Lowest level of a polyomino of 19 squares with attractive walls

· · · A B · ·
· C D E F G ·
· H I J K L M
N O P Q R S ·

In the union of these 19 unit squares, a particle has the energy ∫|∇ψ|² + ∮αψ², so that ∂ψ/∂n + αψ = 0 on the boundary. Here α = −1 on every wall. Bound the lowest eigenvalue λ, in the continuum. Also bound s = ∫ψ² over the walls with α = −1, for the normalized ground state.

Bounds are rounded outwards (lower ones down, upper ones up). Gaps and the bounds on s come from the printed numbers.

A constant ψ gives λ ≤ (−1×22)/19 = −22/19. Along a straight run of squares, the energy per unit probability is at least the lowest level of an interval with the same length and end coefficients.

direction | runs | length | α at the ends | level ≥
along x | AB | 2 | −1, −1 | −1.440
along x | CDEFG | 5 | −1, −1 | −1.026
along x | HIJKLM, NOPQRS | 6 | −1, −1 | −1.010
along y | AEJQ, BFKR | 4 | −1, −1 | −1.067
along y | CHO, DIP, GLS | 3 | −1, −1 | −1.170
along y | M, N | 1 | −1, −1 | −2.383

No square's two runs are cheaper than M's, so slicing gives λ ≥ −3.393.

From above, try a piecewise bilinear ψ with these corner values:

 ·  ·  ·  0  0  0  ·  ·
 ·  1  0  0  0  0  0  ·
 ·  1  0  0  0  0  0  0
19  4  1  0  0  0  0  0
19  7  2  0  0  0  0  ·

Summed over A to S, ∫|∇ψ|² = (0 + 0 + 6 + 0 + 0 + 0 + 0 + 52 + 4 + 0 + 0 + 0 + 0 + 1116 + 124 + 16 + 0 + 0 + 0)/6 = 659/3 and ∫ψ² = (0 + 0 + 12 + 0 + 0 + 0 + 0 + 106 + 4 + 0 + 0 + 0 + 0 + 5958 + 502 + 28 + 0 + 0 + 0)/36 = 3305/18. The integral of ψ² is 725 where α = −1. So λ ≤ −9096/3305 ≤ −2.752.

Hersch's method gives each shared edge its own number p, and adds p∫ψ² over that edge to the energy on one side and −p∫ψ² on the other, which changes nothing in total. Each square then separates into intervals with these Robin coefficients at their ends (α at walls), and λ is at least the lowest square's level. The table gives each interval's two coefficients and its ground state, with rounded constants and coordinates measured within the square, and adds up the exact levels, each rounded down.

square | x ends: ground state | y ends: ground state | level ≥
A | (−1, 0.7): cosh(1.05(1−x) + 0.80) | (−0.8, −1): cosh(1.46y − 0.62) | −1.103 − 2.125 = −3.228
B | (−0.7, −1): cosh(1.42x − 0.54) | (0.4, −1): cosh(1.11y + 0.38) | −2.012 − 1.228 = −3.240
C | (−1, 1): exp(−x) | (−0.9, −1): cosh(1.50y − 0.69) | −1.000 − 2.248 = −3.248
D | (−1, 1.7): sinh(0.905(1−x) + 0.59) | (−0.9, −1): cosh(1.50y − 0.69) | −0.819 − 2.248 = −3.067
E | (−1.7, 1.2): cosh(1.72(1−x) + 0.86) | (−0.5, 0.8): sinh(0.302(1−y) + 0.40) | −2.957 − 0.091 = −3.048
F | (−1.2, −0.1): cosh(1.39(1−x) − 0.072) | (−0.7, −0.4): cosh(1.11(1−y) − 0.38) | −1.923 − 1.242 = −3.165
G | (0.1, −1): cosh(1.17x + 0.085) | (−0.5, −1): cosh(1.35y − 0.39) | −1.381 − 1.813 = −3.194
H | (−1, 1.4): sinh(0.942(1−x) + 0.82) | (−1.5, 0.9): cosh(1.54(1−y) + 0.67) | −0.889 − 2.362 = −3.251
I | (−1.4, 1.4): exp(−1.4x) | (−1.1, 0.9): cosh(1.13(1−y) + 1.1) | −1.960 − 1.269 = −3.229
J | (−1.4, 1.4): exp(−1.4x) | (−1, 0.5): cosh(1.09(1−y) + 0.50) | −1.960 − 1.184 = −3.144
K | (−1.4, 0.6): cosh(1.46(1−x) + 0.44) | (−0.9, 0.7): cosh(0.941(1−y) + 0.96) | −2.144 − 0.886 = −3.030
L | (−0.6, −1.5): cosh(1.72x − 0.37) | (−0.5, 0.5): exp(−0.5y) | −2.945 − 0.250 = −3.195
M | (1.5, −1): sinh(0.929x + 0.72) | (−1, −1): cosh(1.54y − 0.77) | −0.864 − 2.383 = −3.247
N | (−1, 1.5): sinh(0.929(1−x) + 0.72) | (−1, −1): cosh(1.54y − 0.77) | −0.864 − 2.383 = −3.247
O | (−1.5, 1.5): exp(−1.5x) | (−1, 1.5): sinh(0.929(1−y) + 0.72) | −2.250 − 0.864 = −3.114
P | (−1.5, 1.4): cosh(1.51(1−x) + 1.7) | (−1, 1.1): sinh(0.985(1−y) + 1.4) | −2.267 − 0.970 = −3.237
Q | (−1.4, 1.4): exp(−1.4x) | (−1, 1): exp(−y) | −1.960 − 1.000 = −2.960
R | (−1.4, 0.7): cosh(1.45(1−x) + 0.52) | (−1, 0.9): cosh(1.02(1−y) + 1.4) | −2.116 − 1.033 = −3.149
S | (−0.7, −1): cosh(1.42x − 0.54) | (−1, 0.5): cosh(1.09(1−y) + 0.50) | −2.012 − 1.184 = −3.196

Hence λ ≥ −3.251, set by H. Subdividing tightens this. Each row below uses the optimal p on its grid for the lower bound, and Rayleigh–Ritz with piecewise biquadratic functions for the upper one. Graded parts grow as 1:3:5:… from both ends.

parts per side | numbers p | functions | lower | upper | gap/(−upper) | time
1 | 27 | 99 | −3.237 | −3.184 | 1.7% | 10 ms
2 equal | 130 | 349 | −3.214 | −3.193 | 0.66% | 30 ms
4 graded | 564 | 1305 | −3.2022 | −3.1967 | 0.17% | 70 ms
8 graded | 2344 | 5041 | −3.1988 | −3.1973 | 0.047% | 0.3 s
16 graded | 9552 | 19809 | −3.19785 | −3.19748 | 0.012% | 1.3 s

If α = −1 is changed to β, the old ground state shows that the new level is at most −3.19748 + (β + 1)s.

β | lower | upper | hence
−1.5 | −6.0680 | −6.0673 | s ≤ 5.75
−1.1 | −3.7136 | −3.7128 | s ≤ 5.17
−0.9 | −2.7116 | −2.7108 | s ≥ 4.85
−0.5 | −1.0661 | −1.0656 | s ≥ 4.26

The best biquadratic trial state has s = 5.01, with 45.0% along the left of N, 29.4% along the bottom of NOPQRS, 24.8% along the top of N, 0.7% along the left of CH and 0.1% along the other ten.